Bounds on the charge dispersion of a superconducting island with Josephson energy −8 cos φ + 0.6 cos 2φ − 1.2 cos 3φ

A superconducting island has H = 4(n − g)² + V in units of its charging energy e²/2C, with V = −8 cos φ + 0.6 cos 2φ − 1.2 cos 3φ. The phase φ has period 2π, and n = −i d/dφ counts Cooper pairs, with no cut-off. The offset charge is g. V has a local minimum of −8.60 at φ = 0; a local maximum of 9.80 at φ = π. Bound the charge dispersion, Δ, which is the ground energy at g = ½ minus that at g = 0.

Bounds, including derived ones, are rounded outwards (lower ones down, upper ones up). Percentages and the relative width of Δ's interval come from the printed numbers, and keep two significant digits.

Gauging g away makes ψ periodic at g = 0 and antiperiodic at g = ½. Let E₀ be the lowest periodic level, and E₊ and E₋ the lowest even and odd antiperiodic ones, so that Δ = min(E₊, E₋) − E₀. In z = cos φ, V = −4.8z³ + 1.2z² − 4.4z − 0.6. Each of these states has the sign of a known function G, so μₜ = ∫zᵗ Gψ dφ are moments of a positive measure (Handy and Bessis). Write (H − E)Gh = GR, with primes for d/dz. Then ∫GRψ = 0 for h = zᵗ is their recursion, and their Hankel minors are nonnegative.
For E₀, with G = 1 and μ₀ = 1:
  R = (4z² − 4)h″ + 4zh′ + (−4.8z³ + 1.2z² − 4.4z − 0.6 − E)h
  −4.8μₜ₊₃ + 1.2μₜ₊₂ − 4.4μₜ₊₁ + [0.2(20t² − 3) − E]μₜ − 4t(t − 1)μₜ₋₂ = 0
  μ₃ = (−3 − 5E − 22μ₁ + 6μ₂)/24
  μ₄ = (−3 − 5E + 46μ₁ − 20Eμ₁ − 82μ₂)/96
  μ₅ = (−1797 + 205E + 1106μ₁ − 60Eμ₁ + 3186μ₂ − 240Eμ₂)/1152
  μ₂μ₄ − μ₃² = (−9 − 30E − 25E² − 132μ₁ − 220Eμ₁ + 18μ₂ + 30Eμ₂ − 484μ₁² + 540μ₁μ₂ − 120Eμ₁μ₂ − 528μ₂²)/576 ≥ 0
For E₊, with G = cos(φ/2) and μ₀ = 1:
  R = (4z² − 4)h″ + (8z − 4)h′ + (−4.8z³ + 1.2z² − 4.4z + 0.4 − E)h
  −4.8μₜ₊₃ + 1.2μₜ₊₂ − 4.4μₜ₊₁ + [0.4(10t² + 10t + 1) − E]μₜ − 4tμₜ₋₁ − 4t(t − 1)μₜ₋₂ = 0
  μ₃ = (2 − 5E − 22μ₁ + 6μ₂)/24
  μ₄ = (−78 − 5E + 146μ₁ − 20Eμ₁ − 82μ₂)/96
  μ₅ = (−2242 + 205E − 514μ₁ − 60Eμ₁ + 5346μ₂ − 240Eμ₂)/1152
  μ₂μ₄ − μ₃² = (−4 + 20E − 25E² + 88μ₁ − 220Eμ₁ − 492μ₂ + 30Eμ₂ − 484μ₁² + 1140μ₁μ₂ − 120Eμ₁μ₂ − 528μ₂²)/576 ≥ 0
For E₋, with G = sin(φ/2) and μ₀ = 1:
  R = (4z² − 4)h″ + (8z + 4)h′ + (−4.8z³ + 1.2z² − 4.4z + 0.4 − E)h
  −4.8μₜ₊₃ + 1.2μₜ₊₂ − 4.4μₜ₊₁ + [0.4(10t² + 10t + 1) − E]μₜ + 4tμₜ₋₁ − 4t(t − 1)μₜ₋₂ = 0
  μ₃ = (2 − 5E − 22μ₁ + 6μ₂)/24
  μ₄ = (82 − 5E + 146μ₁ − 20Eμ₁ − 82μ₂)/96
  μ₅ = (−1762 + 205E + 3326μ₁ − 60Eμ₁ + 5346μ₂ − 240Eμ₂)/1152
  μ₂μ₄ − μ₃² = (−4 + 20E − 25E² + 88μ₁ − 220Eμ₁ + 468μ₂ + 30Eμ₂ − 484μ₁² + 1140μ₁μ₂ − 120Eμ₁μ₂ − 528μ₂²)/576 ≥ 0

An h with R > 0 contradicts this, and so excludes E. For G = 1 and E = −4.202,
  h = z⁷ + 5z⁶ + 15z⁵ + 53z⁴ + 102z³ + 242z² + 633.5z + 537.7
  h′ = 7z⁶ + 30z⁵ + 75z⁴ + 212z³ + 306z² + 484z + 633.5
  h″ = 42z⁵ + 150z⁴ + 300z³ + 636z² + 612z + 484
  R = −4.8z¹⁰ − 22.8z⁹ − 70.4z⁸ − 58.798z⁷ + 246.01z⁶ + 113.63z⁵ − 216.294z⁴ − 46.156z³ + 57.524z² + 1.987z + 0.7954
R is positive for −1 < z < 1, with minimum 0.58 at z ≈ 0.735. As h > 0 too, the local energy E + R/h exceeds E, and E₀ > −4.202 (Barta).
For G = 1 and E = −4.197,
  h = −z⁷ − 6z⁶ − 20z⁵ − 68z⁴ − 130z³ − 309z² − 810z − 685.85
  h′ = −7z⁶ − 36z⁵ − 100z⁴ − 272z³ − 390z² − 618z − 810
  h″ = −42z⁵ − 180z⁴ − 400z³ − 816z² − 780z − 618
  R = 4.8z¹⁰ + 27.6z⁹ + 93.2z⁸ + 129.203z⁷ − 255.182z⁶ − 277.54z⁵ + 212.604z⁴ + 132.07z³ − 50.493z² − 15.83z + 4.99755
R is positive for −1 < z < 1, with minimum 0.16 at z ≈ 0.309. Here h < 0, so the local energy E + R/h is below E, and E₀ < −4.197.
For G = cos(φ/2) and E = −4.179,
  h = z⁷ + 40z⁶ + 100z⁵ + 400z⁴ + 970z³ + 1640z² + 5623z + 7781
  h′ = 7z⁶ + 240z⁵ + 500z⁴ + 1600z³ + 2910z² + 3280z + 5623
  h″ = 42z⁵ + 1200z⁴ + 2000z³ + 4800z² + 5820z + 3280
  R = −4.8z¹⁰ − 190.8z⁹ − 436.4z⁸ − 1747.421z⁷ + 2259.16z⁶ + 2861.9z⁵ − 2258.8z⁴ − 1215.57z³ + 625.56z² + 95.317z + 17.199
R is positive for −1 < z < 1, with minimum 0.89 at z ≈ 0.712. Also h > 0, so E₊ > −4.179.
For G = cos(φ/2) and E = −4.175,
  h = −z⁷ − 40z⁶ − 100z⁵ − 400z⁴ − 980z³ − 1650z² − 5665z − 7826
  h′ = −7z⁶ − 240z⁵ − 500z⁴ − 1600z³ − 2940z² − 3300z − 5665
  h″ = −42z⁵ − 1200z⁴ − 2000z³ − 4800z² − 5880z − 3300
  R = 4.8z¹⁰ + 190.8z⁹ + 436.4z⁸ + 1747.425z⁷ − 2211z⁶ − 2825.5z⁵ + 2494z⁴ + 903.3z³ − 653.95z² − 82.975z + 56.05
R is positive for −1 < z < 1, with minimum 2.2 at z ≈ 0.894. Here h < 0, so the local energy E + R/h is below E, and E₊ < −4.175.
Together these prove 0.018 < E₊ − E₀ < 0.027. The table has the best bounds found as more moments are used, each with an exactly checked h. Diagonalization guides the search for E.

moments up to | E₀ | E₊ | E₋ | Δ | seconds
z⁴ | [−6.9, −0.5] | [−6.2, −2.0] | [−2.4, 3.6] | ≤ 4.9 | 0.08
z⁶ | [−4.61, −3.73] | [−4.41, −3.98] | [1.6, 2.74] | ≤ 0.63 | 0.08
z⁸ | [−4.217, −4.182] | [−4.186, −4.170] | [2.321, 2.346] | ≤ 0.047 | 0.1
z¹⁰ | [−4.2002, −4.1991] | [−4.17724, −4.17690] | [2.33585, 2.33664] | [0.02186, 0.02330] | 0.1
z¹² | [−4.199648, −4.199626] | [−4.1770600, −4.1770531] | [2.336285, 2.336306] | [0.0225660, 0.0225949] | 0.2

The last interval for Δ has a width of 0.0013 times its midpoint. At g = ½ the ground state is even about φ = 0 in this gauge, and the first excitation energy lies in [6.5133381, 6.5133660].

The same method gives Δ as the capacitance is scaled, with V and the unit of energy kept. The semiclassical estimate is 2ω exp(−S)/√(eπ), where ω is a well's harmonic quantum and S the action under the barrier at ω/2 above the minimum.

factor | Δ | ω | S | estimate | against the nearer bound
0.5 | [0.255792, 0.255872] | 16.20 | 2.365 | 1.04 | 310% above
1 | [0.0225660, 0.0225949] | 11.45 | 4.738 | 0.0686 | 200% above
2 | [0.000702205, 0.000702246] | 8.099 | 8.162 | 0.00158 | 120% above
3 | [0.000047888, 0.000047926] | 6.613 | 10.791 | 9.32×10⁻⁵ | 94% above